Exact dimer ground states of a spin-1 chain with one dimer per cell

Each cell n ∈ ℤ has spins aₙ and bₙ of length 1 (ħ = 1), in that order. With Tₙ = aₙ + bₙ,

H = D + λV, D = Σₙ 0.5 Tₙ², V = Σₙ [bₙ·Tₙ₊₁ + aₙ₊₁·Tₙ − aₙ₊₂·Tₙ].

Singlets on these dimers have energy 0. Bracket the range −λ₋ ≤ λ ≤ λ₊ in which no state is lower.

Bounds are rounded outwards (lower ones down, upper ones up), but values after ≈ are rounded to the nearest. Percentages come from the printed bounds.

If C is a spin, or a sum of spins, outside a dimer of total spin T, and has length at most ℓ, then −r T²/2 ≤ C·T ≤ ℓ T²/2, with r = 1 for ℓ = ½ and ℓ + 1 otherwise, the triplet being the worst case. H ≥ 0 as long as each dimer's term in D pays for its terms in λV.

For λ > 0, the terms of V, grouped by dimer, obey (bₙ₋₁ + aₙ₊₁)·Tₙ − aₙ₊₂·Tₙ ≥ −(3 + 1) Tₙ²/2, so λ₊ ≥ 1/4. H is also the sum of the translates of

0.225 T₁² + 0.225 T₂² + 0.05 T₃² + λ[0.7 b₁·T₂ + 0.3 b₂·T₃ + 0.65 a₂·T₁ + 0.35 a₃·T₂ − a₃·T₁],

which on a₁…b₃ first turns negative at |λ| = 0.3004 for total spin 0, 0.3029 for 1, 0.3473 for 2 and 0.4116 for 3 (and no sooner for any other), so λ₊ ≥ 0.3.

Any state with ⟨λV⟩ < 0 wins once |λ| > ⟨D⟩/|⟨V⟩|. Trial states that gained little or nothing are left out. As a product state that repeats every two cells, couple b₂ + a₄ (spin 2) with b₃ to total spin 1, pointing down, so that, for example, ⟨b₂·b₃⟩ = −3/2, ⟨bᶻ₂⟩ = −3/4 and ⟨bᶻ₃⟩ = 1/2; point a₁ up. Per cell this has ⟨D⟩ = 81/32 and ⟨V⟩ = −175/32, so λ₊ ≤ 81/175 ≈ 0.4629. The best state of a finite run, with singlets elsewhere, gives λ₊ ≤ 0.4138 on a₁…b₄ (total spin 0). Matrix-product states of bond dimension χ give λ₊ ≤ 0.9464/2.6636 ≤ 0.3554 (χ = 8), 0.9130/2.6378 ≤ 0.3462 (χ = 16) and 0.9148/2.6536 ≤ 0.3448 (χ = 32). The shares printed above for a₁…b₃ are rounded, so its optimized bound below is higher. Sharing each term among its copies in a cluster, equally or optimally, gives these lower bounds on λ₊:

best cluster tried of each length | equal shares | optimized | short of 0.3448 by | time
a₁…a₃ | 0.285 | 0.296 | 14% | 0.04 s
a₁…b₃ | 0.275 | 0.301 | 13% | 0.08 s
a₁…a₄ | 0.294 | 0.311 | 9.8% | 0.6 s
a₁…b₄ | 0.285 | 0.318 | 7.8% | 5 s

So 0.318 ≤ λ₊ ≤ 0.3448. The lower bound comes from the row a₁…b₄, and the upper from the state with χ = 32, by separate certificates that are not printed.

For λ < 0, the terms of −V, grouped by dimer, obey aₙ₊₂·Tₙ − (bₙ₋₁ + aₙ₊₁)·Tₙ ≥ −(2 + 2) Tₙ²/2, so λ₋ ≥ 1/4.

As a product state that repeats every cell, couple b₁ with a₃ to a singlet, so that ⟨b₁·a₃⟩ = −2. Per cell this has ⟨D⟩ = 2 and ⟨V⟩ = 2, so λ₋ ≤ 1. Finite runs give λ₋ ≤ 0.7173 on a₁…b₃ (total spin 1) and 0.5728 on a₁…b₄ (1). Matrix-product states give λ₋ ≤ 1.7052/2.9897 ≤ 0.5704 (χ = 4), 0.8088/1.6378 ≤ 0.4939 (χ = 8), 0.5319/1.1316 ≤ 0.4701 (χ = 16) and 0.5171/1.1117 ≤ 0.4652 (χ = 32). Clusters give these lower bounds on λ₋:

best cluster tried of each length | equal shares | optimized | short of 0.4652 by | time
a₁…a₃ | 0.239 | 0.329 | 29% | 0.05 s
a₁…b₃ | 0.294 | 0.367 | 21% | 0.1 s
a₁…a₄ | 0.271 | 0.376 | 19% | 0.4 s
a₁…b₄ | 0.348 | 0.390 | 16% | 4 s

So 0.39 ≤ λ₋ ≤ 0.4652. The lower bound comes from the row a₁…b₄, and the upper from the state with χ = 32, by separate certificates that are not printed.